Free energy of a spin-1/2 Heisenberg cluster of seven sites

Quantum spins a, b, c, d, e, f, g of size 1/2 have H = ΣJ S·S′ = −2 (a·b + a·f + a·g + b·e + d·e) + a·c + b·c + c·d + c·f + c·g. With ħ and Boltzmann's constant 1, bound F = −T ln Z at T = 1.

Bounds are rounded outwards (lower ones down, upper ones up), and the gaps between them come from the printed numbers.

There are 2⁷ = 128 states. With X = S(S + 1) = 3/4, the means mₙ of Hⁿ over them are m₁ = 0, m₂ = ΣJ²XX′/3 = (5×4×(3/4)² + 5×(3/4)²)/3 = 75/16 and, with three triangles, abc, acf and acg, m₃ = (2/3)ΣΠ(JX) − ΣJ³XX′/6 = (2/3)(−3×27/32) − (−315/16)/6 = 51/32. Exact integer traces give the next ones as 14589/256, 12435/256, 3995367/4096, 12457137/8192.

Adding angular momenta, −2 a·(b + f + g) ≥ −3/2, c·(a + b + d + f + g) ≥ −7/4 and −2 e·(b + d) ≥ −1, so H ≥ −17/4. Likewise −2 a·(b + f + g) ≤ 5/2, c·(a + b + d + f + g) ≤ 5/4 and −2 e·(b + d) ≤ 2, so H ≤ 23/4.

Z/128 is the mean over the spectrum of φ(x) = exp(−x), whose derivatives alternate in sign. A Gauss, Radau or Lobatto rule replaces the spectrum by a few weighted nodes with the same first K moments. It fixes none, one or both of those two ends as nodes, and the others are the roots of an orthogonal polynomial. By Hermite's remainder it overestimates Z if it has a node at −17/4, and otherwise underestimates it.
K = 2: Radau gives (75/364) φ(−17/4) + (289/364) φ(75/68) ≈ 14.445 + 0.264, so F ≥ −7.541.
   Radau gives (529/604) φ(−75/92) + (75/604) φ(23/4) ≈ 1.979 + 0.0004, so F ≤ −5.534.
K = 3: Lobatto gives 0.13857 φ(−17/4) + 0.7972 φ(87/316) + 0.06425 φ(23/4) ≈ 9.71 + 0.61 + 0.0002, so F ≥ −7.187.
   Gauss, from the roots of 400x² − 136x − 1875, gives 0.5391 φ(−2.002) + 0.4609 φ(2.342) ≈ 3.991 + 0.044, so F ≤ −6.247.
K = 4: Radau, from the roots of 2964x² − 7259x − 6999, gives 0.08909 φ(−17/4) + 0.6429 φ(−0.7404) + 0.2680 φ(3.189) ≈ 6.246 + 1.348 + 0.011, so F ≥ −6.881.
   Radau, from the roots of 5284x² + 6661x − 17874, gives 0.37821 φ(−2.5745) + 0.5865 φ(1.314) + 0.03533 φ(23/4) ≈ 4.964 + 0.158 + 0.0001, so F ≤ −6.485.
K = 5: Lobatto, from the roots of 394072x² − 400094x − 1086093, gives 0.07273 φ(−17/4) + 0.53099 φ(−1.2284) + 0.3757 φ(2.244) + 0.02061 φ(23/4) ≈ 5.099 + 1.814 + 0.040 + 7×10⁻⁵, so F ≥ −6.792.
   Gauss, from the roots of x³ − 0.630262x² − 11.9432x + 1.36060, gives 0.220960 φ(−3.21554) + 0.6071 φ(0.1134) + 0.1719 φ(3.732) ≈ 5.506 + 0.542 + 0.004, so F ≤ −6.652.
K = 6: Radau, from the roots of x³ − 3.8083x² − 4.1600x + 8.8651, gives 0.06212 φ(−17/4) + 0.40047 φ(−1.7010) + 0.4423 φ(1.213) + 0.09513 φ(4.296) ≈ 4.355 + 2.194 + 0.131 + 0.001, so F ≥ −6.752.
   Radau, from the roots of x³ + 1.372x² − 9.419x − 5.412, gives 0.15071 φ(−3.5805) + 0.5586 φ(−0.5483) + 0.2758 φ(2.757) + 0.01485 φ(23/4) ≈ 5.409 + 0.967 + 0.018 + 5×10⁻⁵, so F ≤ −6.707.

Twenty traces took <0.01 s. Gaps are relative to −T ln 128 − F, which is 1.88 at the last row's midpoint, and K = 11 is skipped.
K | F ≥ | F ≤ | gap
6 | −6.752 | −6.707 | 2.4%
7 | −6.740 | −6.727 | 0.69%
8 | −6.7349 | −6.7317 | 0.17%
9 | −6.73416 | −6.73350 | 0.035%
10 | −6.73385 | −6.73371 | 0.0074%
12 | −6.7338077 | −6.7338037 | 0.00021%
13 | −6.73380656 | −6.73380595 | 3.2×10⁻⁵%
For the lower bound at K = 6, the bond-by-bond floor −25/4 gives −6.852, and the floor −4.22 from a certified diagonalization gives −6.750.

The susceptibility has χT = tr M²e^(−H/T)/Z, with M = ΣSᶻ. The same rules bound that trace, on the spectrum weighted by M², and it is divided by the opposite bound on Z. The mean of M² over all states is ΣX/3 = 7/4, that of M²H is (2/9)ΣJXX′ = −5/8, and higher powers of H give 481/64, −301/64, 93299/1024, −119735/2048. With K = 12:
T | F ≥ | F ≤ | χT ≥ | χT ≤
4 | −19.973 | −19.972 | 1.883 | 1.884
2 | −10.776 | −10.775 | 1.983 | 1.984
1 | −6.734 | −6.733 | 2.183 | 2.184
1/2 | −5.227 | −5.225 | 2.566 | 2.572
1/4 | −4.69 | −4.66 | 2.74 | 2.98